Contact forces on a line: energy bounds for ABCD with masses 3 : 1 : 4 : 1

Particles on a continuous line, at zero total momentum, have H = Σpᵢ²/2mᵢ − Σgᵢⱼ δ(xᵢ − xⱼ), with ħ = 1, masses m_A = 3, m_B = 1, m_C = 4 and m_D = 1, and couplings g_AB = 4, g_AC = 0, g_AD = 2, g_BC = −1, g_BD = 3 and g_CD = 2. Bound the bottom E of the spectrum of ABCD, and test its stability.

Bounds given as decimals are rounded outwards (lower ones down, upper ones up), and decimal values of ε down. Percentages come from the printed numbers.

Pairs. If the kinetic energy is shared out as Σaᵢⱼpᵢⱼ², with pᵢⱼ conjugate to xᵢ − xⱼ, each attractive pair contributes at least −g²/4a. With μ the reduced mass, the naive a = 1/(6μ) drops the pairs' overall motion, and Hall and Post's a = (mᵢ + mⱼ)/(2μΣm) does not. Their optimized version also mixes spectators' momenta into each pᵢⱼ (particles are numbered alphabetically). Percentages are gaps to the best upper bound, relative to its size.
The attractive pairs AB, AD, BD and CD get a = (2/9, 2/9, 1/3, 5/24) and E ≥ −18 − 9/2 − 27/4 − 24/5 = −681/20 (150%), or a = (8/27, 8/27, 2/9, 25/72) and E ≥ −27/2 − 27/8 − 81/8 − 72/25 = −747/25 (120%). With p₁₂ = (p₁ − p₂)/2 + (7/36)p₃ + (5/36)p₄, p₁₄ = (p₁ − p₄)/2 + (6/25)p₂ + (7/100)p₃, p₂₄ = (p₂ − p₄)/2 + (7/60)p₁ − (7/120)p₃ and p₃₄ = (p₃ − p₄)/2 − (1/8)p₁ − (23/152)p₂, the shares can be a = (0.5648, 0.3304, 0.5384, 0.4102), rounded down, and E ≥ −16.73 (23%).

Orderings. Cut space into the orderings of the particles, and split each contact's g into shares y and y′ for the two orderings that meet there. In one ordering, give the particles numbers u that step up by y from left to right. Completing the squares |∂ᵢΨ + 2mᵢuᵢΨ|², with Σmu shifted to 0, absorbs those shares and leaves the energy ε = −2[Σmu² − (Σmu)²/Σm], so E ≥ min ε. One choice is y = g/2. Another is Barta's, 2mᵢuᵢ = −∂ᵢ ln ψ for ψ = exp(−Σκᵢⱼ|xᵢ − xⱼ|) with κ = μg, and then ε is ψ's local energy. Mirror images are counted together.
Here κ = 3 (AB), 0 (AC), 3/2 (AD), −4/5 (BC), 3/2 (BD) and 8/5 (CD).
ordering | ε for y = g/2 | 2mu from ψ | its ε
ABCD | −14 | −9/2, 23/10, −12/5, 23/5 | −433/25
ABDC | −646/9 | −9/2, 23/10, 7/5, 4/5 | −177/25
ACBD | −22/9 | −9/2, −4/5, 7/10, 23/5 | −357/25
ACDB | −106/9 | −9/2, −4/5, 8/5, 37/10 | −579/50
ADBC | −154/9 | −9/2, −8/5, 53/10, 4/5 | −939/50
ADCB | −14 | −9/2, −8/5, 12/5, 37/10 | −611/50
BACD | −88/9 | −37/10, 3/2, −12/5, 23/5 | −463/25
BADC | −280/9 | −37/10, 3/2, 7/5, 4/5 | −207/25
BCAD | −2 | −37/10, −12/5, 3/2, 23/5 | −463/25
BDAC | −106/9 | −37/10, −8/5, 9/2, 4/5 | −579/50
CABD | −232/9 | −4/5, −9/2, 7/10, 23/5 | −357/25
CBAD | −154/9 | −4/5, −53/10, 3/2, 23/5 | −627/25
Halving is limited by ABDC, where u = (0, 2, 7/2, 9/2) and E ≥ −2[389/4 − (47/2)²/9] = −646/9 (428%). Barta's choice is limited by CBAD, and gives E ≥ −627/25 (84%).

Best shares. Maximizing min ε, with y + y′ ≥ g at each contact, is a convex problem, whose solution is rounded here. The last column compares its multipliers with the orderings' probabilities in the best one-term trial state, each rounded so that they add up to 1.
ordering | y | ε | probability
ABCD | 1.99, −1.71, 2.26 | −14.36 | 0.104 / 0.062
ABDC | 1.61, 0.53, −0.26 | −14.40 | 0.080 / 0.134
ACBD | 0.75, 0.71, 1.53 | −14.31 | 0.019 / 0.039
ACDB | 0.68, 0.82, 1.47 | −14.36 | 0.019 / 0.038
ADBC | 0.61, 2.47, −2.24 | −14.32 | 0.107 / 0.079
ADCB | 0.27, 1.18, 1.24 | −14.39 | 0.015 / 0.036
BACD | 2.01, −0.71, 2.24 | −14.35 | 0.119 / 0.078
BADC | 2.39, 0.73, −0.24 | −14.40 | 0.124 / 0.169
BCAD | 1.05, 0.71, 1.73 | −14.39 | 0.021 / 0.046
BDAC | 1.76, 1.27, −0.68 | −14.34 | 0.113 / 0.107
CABD | −0.75, 1.68, 1.24 | −14.37 | 0.123 / 0.110
CBAD | −2.05, 2.32, 1.39 | −14.32 | 0.156 / 0.102
So E ≥ −14.40, and with six decimals in y, E ≥ −14.35 (5.5%, 0.08 s).

Upper bounds. The state exp(−Σ c × gap between neighbours) is continuous if each rate c depends only on the two groups that the gap separates, and an ordering then has weight Π1/c, as does its mirror image.
Barta's ψ has c = 9/2 (A|BCD), 37/10 (B|ACD), 4/5 (C|ABD), 23/5 (D|ABC), 11/5 (AB|CD), 53/10 (AC|BD) and 61/10 (AD|BC), and the weighted mean of its ε gives E ≤ −12.28. Rates (5.3, 4.2, 1.9, 4.1, 3.6, 5.7, 6.1) give −13.37, and a sum of six such terms gives −13.60 (7.3 s).

Result. The same method bounds the fragments, whose energies are the break-up thresholds. For the whole cluster, −14.35 ≤ E ≤ −13.60. The thresholds obey E(ABD) ≥ −12.54, E(CD) + E(AB) ≥ −7.60, E(ABC) ≥ −6.01 and E(ACD) ≥ −3.80, and the rest are no lower than the last, so ABCD is stable by at least 1.0.